He₂³⁺ at a bond length of 2 in a magnetic field of 2.5: finding a lower bound with a short, complete proof

An electron moves around two fixed nuclei on the z axis: A, of charge 2, at z = −1, and B, of charge 2, at z = 1. Its distances are a from A, b from B and ρ from the axis. A magnetic field of strength 2.5 is parallel to z. In the symmetric gauge, and with spin left out, it adds 2.5²/8 times the squared distance from the axis. E is the lowest level with angular momentum 0 about the z axis. In atomic units, without the constant Coulomb energy between A and B,
  H = −∇²/2 + V, with V = −2/a − 2/b + 25ρ²/32.
A large variational calculation gives a computed E, which guides the searches but is not used in the proofs. The task is to prove a lower bound without a basis set, and to find an upper bound.

Use the prolate spheroidal coordinates λ = (a + b)/2 and μ = (a − b)/2, and let p = λ² − μ², so that λ ≥ 1, −1 ≤ μ ≤ 1 and V = 25(1 − μ²)(λ² − 1)/32 − 4λ/p. The lowest state is unique and has no nodes, so it is a function of λ and μ that is even in μ. With Δ = ∇²,
  |∇λ|² = (λ² − 1)/p, |∇μ|² = (1 − μ²)/p, ∇λ·∇μ = 0, Δλ = 2λ/p, Δμ = −2μ/p.

The local energy of φ = exp(−S) is
  W = Hφ/φ = V + ΔS/2 − |∇S|²/2.
For any state ψ of this form, integration by parts gives ⟨ψ|H − W|ψ⟩ = ∫|∇ψ − ψ∇φ/φ|²/2 ≥ 0, so E ≥ inf W (Barta's inequality). Here S must be finite inside the region. It may have cusps, but no kink across a surface, which would add a delta function to W. To be checked by hand, the proof must be short, so allow at most 20 terms in the numerator of W minus a constant, as one fraction in λ and μ. Limits are for ε → 0⁺. Proved bounds are rounded outwards, the window comes from the printed bounds, and its percentage is rounded up.

A beam search adds simple terms to S one at a time, within that limit, with constants sized from the variational calculation. At each step it keeps up to three forms of S, judged by their gap to the computed E and the length of the numerator, and in all it tries about 100. The steps below retrace the start of the winning form, and show in hindsight that all but the last fall short of the final bound. Each new term is compared with others that are picked afterwards, from those that do clearly worse, or from the best few of those that are too long for the search.

Start with S = αλ, for which
  W = −α²(λ² − 1)/(2p) + 25(1 − μ²)(λ² − 1)/32 + (α − 4)λ/p.
A search over simple configurations finds one that bounds inf W from above.
  At λ = 1.2, μ = 1 (on the axis, 0.20 from B), W is W₁ = −α²/2 + 30α/11 − 120/11.
So inf W ≤ W₁ = −870/121 − (11α − 30)²/242. Whatever the coefficients, that is at most −7.1.

Some candidates for a term βf, with all the coefficients optimized (computed):
  f | terms in the numerator | best β | inf W
  (1 − μ²)(λ² − 1) | 11 | 0.25 | −7.5
  μ² | 8 | −1.0 | −3.3
  μ²/(3 + λ) | 25 | −4.1 | −3.4
  λ²(1 − μ²) | 12 | 0.28 | −5.7
  1/λ² | 13 | no gain (meaning under about 1% of what is left to gain)
The winning form has f = μ², for which Δf = 2(1 − 3μ²)/p, so that S = αλ + βμ² and
  W = β(1 − μ²)/p − α²(λ² − 1)/(2p) + 25(1 − μ²)(λ² − 1)/32 + (α − 4)λ/p − 2βμ²/p − 2β²μ²(1 − μ²)/p.
A search over simple configurations finds a few that bound inf W from above.
  At λ = 1, μ = 2/3 (between A and B, 0.33 from B), W is W₁ = −8β²/9 + 9α/5 − 3β/5 − 36/5.
  At λ = 1.6, μ = 1 (on the axis, 0.60 from B), W is W₂ = −α²/2 + 40α/39 − 50β/39 − 160/39.
So inf W ≤ 7W₁/16 + 9W₂/16 = −9α²/32 − 7β²/18 + 1419α/1040 − 1023β/1040 − 1419/260, which is concave. Whatever the coefficients, that is at most −3.18.

Some candidates for a term γf, with all the coefficients optimized (computed):
  f | terms in the numerator | best γ | inf W
  λ²(1 − μ²) | 12 | 0.30 | −3.22
  λμ⁴ | 14 | 0.022 | −3.28
  ln(1 + λ²) | 17 | no gain
  μ²/(3 + λ) | 25 | 2.6 | −3.27
  μ⁴ | 10 | 0.14 | −3.20
  μ²(1 − μ²)(λ² − 1) | 20 | no gain
  μ²/(1 + μ²) | 25 | −0.64 | −3.15
  λμ² | 11 | −0.43 | −3.28
Another candidate within the limit, μ⁴/λ, does better at this step. But the winning form has f = μ⁴, for which Δf = 4(3μ² − 5μ⁴)/p, so that S = αλ + βμ² + γμ⁴ and
  W = β(1 − μ²)/p − α²(λ² − 1)/(2p) + 25(1 − μ²)(λ² − 1)/32 + (α − 4)λ/p + 6γμ²(1 − μ²)/p − 2βμ²/p − 4γμ⁴/p − (1 − μ²)(2βμ + 4γμ³)²/(2p).
A search over simple configurations finds a few that bound inf W from above.
  At λ = 1, μ = 2/3 (between A and B, 0.33 from B), W is W₁ = −8β²/9 − 128βγ/81 − 512γ²/729 + 9α/5 − 3β/5 + 56γ/45 − 36/5.
  At λ = 1.6, μ = 1 (on the axis, 0.60 from B), W is W₂ = −α²/2 + 40α/39 − 50β/39 − 100γ/39 − 160/39.
So inf W ≤ 125W₁/281 + 156W₂/281 = −78α²/281 − 1000β²/2529 − 16000βγ/22761 − 64000γ²/204849 + 385α/281 − 275β/281 − 2200γ/2529 − 1540/281, which is concave. Whatever the coefficients, that is at most −3.18.

Some candidates for a term δf, with all the coefficients optimized (computed):
  f | terms in the numerator | best δ | inf W
  μ²/(3 + λ) | 35 | 3.2 | −3.09
  (1 − μ²)(λ² − 1)/(3 + λ)² | 45 | 2.4 | −3.08
  (1 − μ²)(λ² − 1) | 15 | 0.15 | −3.04
  μ²(1 − μ²)(λ² − 1) | 20 | 0.12 | −3.11
  μ⁶ | 12 | −0.12 | −3.14
Another candidate within the limit, λ(1 − μ²)(λ² − 1)/(1 + λ), does better at this step. But the winning form has f = (1 − μ²)(λ² − 1), for which Δf = 4, so that S = αλ + βμ² + γμ⁴ + δ(1 − μ²)(λ² − 1).
The winning form has one more term, μ⁶, which raises inf W to about −2.98 (computed). But no short proof is found beyond this step, so stop here.
This step's optimum has α ≈ 2.29, β ≈ −1.33, γ ≈ 0.231 and δ ≈ 0.147. To leave room to round the coefficients, aim for E ≥ −3.06. No short proof of that is found, so settle for E ≥ −3.1. The best bound proved along the way is E ≥ −2.99, with S = 89λ/40 − 31μ²/20 + 11μ⁴/20 + (1 − μ²)(λ² − 1)/5 − 3μ⁶/20, but its proof is not short enough to check by hand.

Round the coefficients to fractions one at a time, optimizing the rest again. Repeat with larger denominators, and keep the shortest proof found. With S = 9λ/4 − 13μ²/10 + μ⁴/5 + 3(1 − μ²)(λ² − 1)/20,
  ∂S/∂λ = 9/4 + 3λ(1 − μ²)/10
  ∂S/∂μ = −13μ/5 − 3μ(λ² − 1)/10 + 4μ³/5
  ΔS = −(26 − 45λ − 6λ² − 96μ² + 40μ⁴)/(10p)
Multiply W + 3.1 by D = 800(λ² − μ²), which is positive, one part at a time:
  D(V + 3.1) = −3200λ + 1855λ² − 1855μ² + 625λ⁴ − 625μ⁴ − 625λ⁴μ² + 625λ²μ⁴
  DΔS/2 = −1040 + 1800λ + 240λ² + 3840μ² − 1600μ⁴
  D|∇S|²/2 = 9(15 + 2λ − 2λμ²)²(λ² − 1) + 4μ²(1 − μ²)(23 + 3λ² − 8μ²)²
    = −2025 − 540λ + 1989λ² + 2116μ² + 540λ³ + 540λμ² + 36λ⁴ + 624λ²μ² − 3588μ⁴ − 540λ³μ² − 36λ⁴μ² − 780λ²μ⁴ + 1728μ⁶ + 192λ²μ⁶ − 256μ⁸
  N = D(W + 3.1) = 985 − 860λ + 106λ² − 131μ² − 540λ³ − 540λμ² + 589λ⁴ − 624λ²μ² + 1363μ⁴ + 540λ³μ² − 589λ⁴μ² + 1405λ²μ⁴ − 1728μ⁶ − 192λ²μ⁶ + 256μ⁸
Using the symmetry, put λ = 1 + v, with 0 ≤ μ ≤ 1 and v ≥ 0. Then
  N = 280 + 88v − 1344μ² + 2020v² − 2524μ²v + 1816v³ + 2768μ⁴ − 2538μ²v² + 589v⁴ + 2810μ⁴v − 1816μ²v³ − 1920μ⁶ + 1405μ⁴v² − 589μ²v⁴ − 384μ⁶v + 256μ⁸ − 192μ⁶v²
    = 20(1 − μ²)(25 + 8v)(μ² − 2v)² + (1 − 2μ²)²(1 − μ²)(200 + 85v + 12μ²v) + 12μ²(1 − 4v)² + 2μ⁶(1 − 2μ²)² + v²(1 − μ²)(1176v + 589v² + 92μ⁴ + 50μ⁸) + 2(1 − μ²)²(22 + 5v² + 47μ⁶ + 100μ⁶v²)/3 + (1 − μ²)⁵(196 + 9v + 50v²)/3 + 503μ⁴v² + 50μ⁶v + 33μ⁸v + 26μ¹⁰ + 3μ¹⁰v
In the final forms, every term is a product of squares and of factors that are nonnegative in the allowed ranges, so W ≥ −3.1 everywhere, and E ≥ −3.1.

For an upper bound, try ψ = P exp(−S), with S = αλ and P a polynomial. With the parameters optimized (computed), a constant polynomial gives −2.461.
For one more term in it, eight candidates are tried. The best, and a few of those that do clearly worse, would give:
  λμ²: −2.856
  λ³: −2.470
  λ²: −2.470
  μ²: −2.839
  μ⁴: −2.790
Keep λμ².

Take S = 3λ and P = 1 + 2λμ². By the variational principle E ≤ ⟨WP² + |∇P|²/2⟩/⟨P²⟩, where ⟨X⟩ is the mean of X with weight exp(−2S). Here
  W = V + ΔS/2 − |∇S|²/2 = 9/(2p) − 25/32 − λ/p − 9λ²/(2p) + 25λ²/32 + 25μ²/32 − 25λ²μ²/32
  P² = 1 + 4λμ² + 4λ²μ⁴
  |∇P|²/2 = 2(4λ²μ² − μ⁴ − 3λ²μ⁴)/p
The volume element is proportional to λ² − μ², with μ from 0 to 1 and λ from 1 to ∞. Every integrand is then a polynomial times exp(−kλ), and the integrals Aₙ of λⁿ exp(−kλ) obey Aₙ = A₀ + nAₙ₋₁/k.
With the exact means, ⟨P²⟩ ≈ 3.1183 and ⟨WP² + |∇P|²/2⟩ ≈ −8.9043, which proves E ≤ −2.855.

Together, −3.1 ≤ E ≤ −2.855, a window of 0.245. The continuum starts at 1.25, so the state is bound, and the window is at most 6.0% of its binding energy.